A trapped atom with Weyl spin–orbit coupling

A spin-½ particle in three continuum dimensions has H = ½p² + ½r² + 0.75σ·p + ½σ·L, with Pauli matrices σ and ħ = m = 1. Enclose E, the third level of total angular momentum J = 5/2.

Bounds, including intermediate ones, are rounded outwards (lower ones down, upper ones up). Relative gaps come from the printed numbers.

The oscillator states (n, ℓ) in this sector have ℓ = 2 or 3, and energy 2n + ℓ + 3/2. On them σ·L = 2 and −4. The term in σ·p joins (n, 2) to (n, 3), with the squared element 0.5625(n + 7/2), and (n, 3) to (n + 1, 2), with 0.5625(n + 1). The sector is a chain with energies aᵢ and bonds bᵢ from i to i + 1:
i | n, ℓ | aᵢ | bᵢ²
0 | 0, 2 | 4.5 | 63/32
1 | 0, 3 | 2.5 | 0.5625
2 | 1, 2 | 6.5 | 81/32
3 | 1, 3 | 4.5 | 1.125
4 | 2, 2 | 8.5 | 99/32
5 | 2, 3 | 6.5 | 1.6875
6 | 3, 2 | 10.5 | 3.65625
7 | 3, 3 | 8.5 | 2.25
8 | 4, 2 | 12.5 | 4.21875
9 | 4, 3 | 10.5 | 2.8125
10 | 5, 2 | 14.5 | 4.78125
11 | 5, 3 | 12.5 | 3.375

Cutting the chain gives upper bounds. For lower bounds, Cauchy–Schwarz trades each bond b of the tail for shifts −w and −b²/w of its two sites. If the tail then stays above ε, there are at most as many levels below ε as negative pivots dᵢ = aᵢ − ε − bᵢ²/dᵢ₊₁.

Keep 5 sites, with w alternating between 3.2 and 0.7 from b₄ on. Site 5 becomes 6.5 − 0.7 − (99/32)/3.2 ≥ 4.83, and site 6 becomes 10.5 − 3.2 − 1.6875/0.7 ≥ 4.88. Every two sites these rise by 1.8 and 1.2. At ε = 4.83:
  d₄ = 3.67 − 3.2 ≈ 0.470
  d₃ = −0.33 − 1.125/0.470 ≈ −2.72
  d₂ = 1.67 + (81/32)/2.72 ≈ 2.60
  d₁ = −2.33 − 0.5625/2.60 ≈ −2.55
  d₀ = −0.33 + (63/32)/2.55 ≈ 0.44
With two negative pivots, E ≥ 4.83. The plain cut at ε = 5.20 has
  d₄ = 3.3
  d₃ = −0.7 − 1.125/3.30 ≈ −1.041
  d₂ = 1.3 + (81/32)/1.041 ≈ 3.732
  d₁ = −2.7 − 0.5625/3.732 ≈ −2.8507
  d₀ = −0.7 + (63/32)/2.8507 ≈ −0.0094
With three negative pivots, E ≤ 5.20.

Keep 10 sites, with w alternating between 0.33 and 0.69 from b₉ on. Site 10 becomes 14.5 − 0.69 − 2.8125/0.33 ≥ 5.287272, and site 11 becomes 12.5 − 0.33 − 4.78125/0.69 ≥ 5.240652. Every two sites these rise by 0.30 and 1.2. At ε = 5.150166:
  d₉ = 5.349834 − 0.33 ≈ 5.02
  d₈ = 7.349834 − 4.21875/5.02 ≈ 6.5094
  d₇ = 3.349834 − 2.25/6.5094 ≈ 3.00418
  d₆ = 5.349834 − 3.65625/3.00418 ≈ 4.13278
  d₅ = 1.349834 − 1.6875/4.13278 ≈ 0.94151
  d₄ = 3.349834 − (99/32)/0.94151 ≈ 0.0639
  d₃ = −0.650166 − 1.125/0.0639 ≈ −18.256
  d₂ = 1.349834 + (81/32)/18.256 ≈ 1.48849
  d₁ = −2.650166 − 0.5625/1.48849 ≈ −3.028066
  d₀ = −0.650166 + (63/32)/3.028066 ≈ 0.0000015
With two negative pivots, E ≥ 5.150166. The plain cut at ε = 5.150191 has
  d₉ = 5.349809
  d₈ = 7.349809 − 4.21875/5.35 ≈ 6.56
  d₇ = 3.349809 − 2.25/6.56 ≈ 3.007
  d₆ = 5.349809 − 3.65625/3.007 ≈ 4.134
  d₅ = 1.349809 − 1.6875/4.134 ≈ 0.9416
  d₄ = 3.349809 − (99/32)/0.9416 ≈ 0.0642
  d₃ = −0.650191 − 1.125/0.0642 ≈ −18.2
  d₂ = 1.349809 + (81/32)/18.2 ≈ 1.489
  d₁ = −2.650191 − 0.5625/1.489 ≈ −3.027961
  d₀ = −0.650191 + (63/32)/3.027961 ≈ −0.0000010
With three negative pivots, E ≤ 5.150191.

In exact arithmetic, with gaps relative to the oscillator energy 1:
sites | first w | lower | upper | relative gap | seconds
3 | 3.1 | 3.1 | 6.7 | 3.6 | 0.04
4 | 0.77 | 4.49 | 5.20 | 0.71 | 0.04
5 | 3.2 | 4.83 | 5.20 | 0.37 | 0.04
6 | 0.42 | 5.147 | 5.182 | 0.035 | 0.04
8 | 0.35 | 5.1501 | 5.1527 | 0.0026 | 0.04
10 | 0.33 | 5.150166 | 5.150191 | 2.5e-5 | 0.03
12 | 0.32 | 5.150167235 | 5.150167321 | 8.6e-8 | 0.04

The eigenstate's weights on sites 0 to 9 are about 0.5440, 0.1168, 0.0296, 2.3e-4, 0.0621, 0.2166, 0.0214, 0.0087, 4.6e-4 and 7.7e-5 (uncertified).

The lowest level at four values of J:
J | without σ·p | lower | upper
1/2 | 1.5 | 0.46371 | 0.46372
3/2 | 2 | 1.08787 | 1.08788
5/2 | 2.5 | 1.66161 | 1.66162
7/2 | 3 | 2.21015 | 2.21016
Of these, J = 1/2 is the lowest.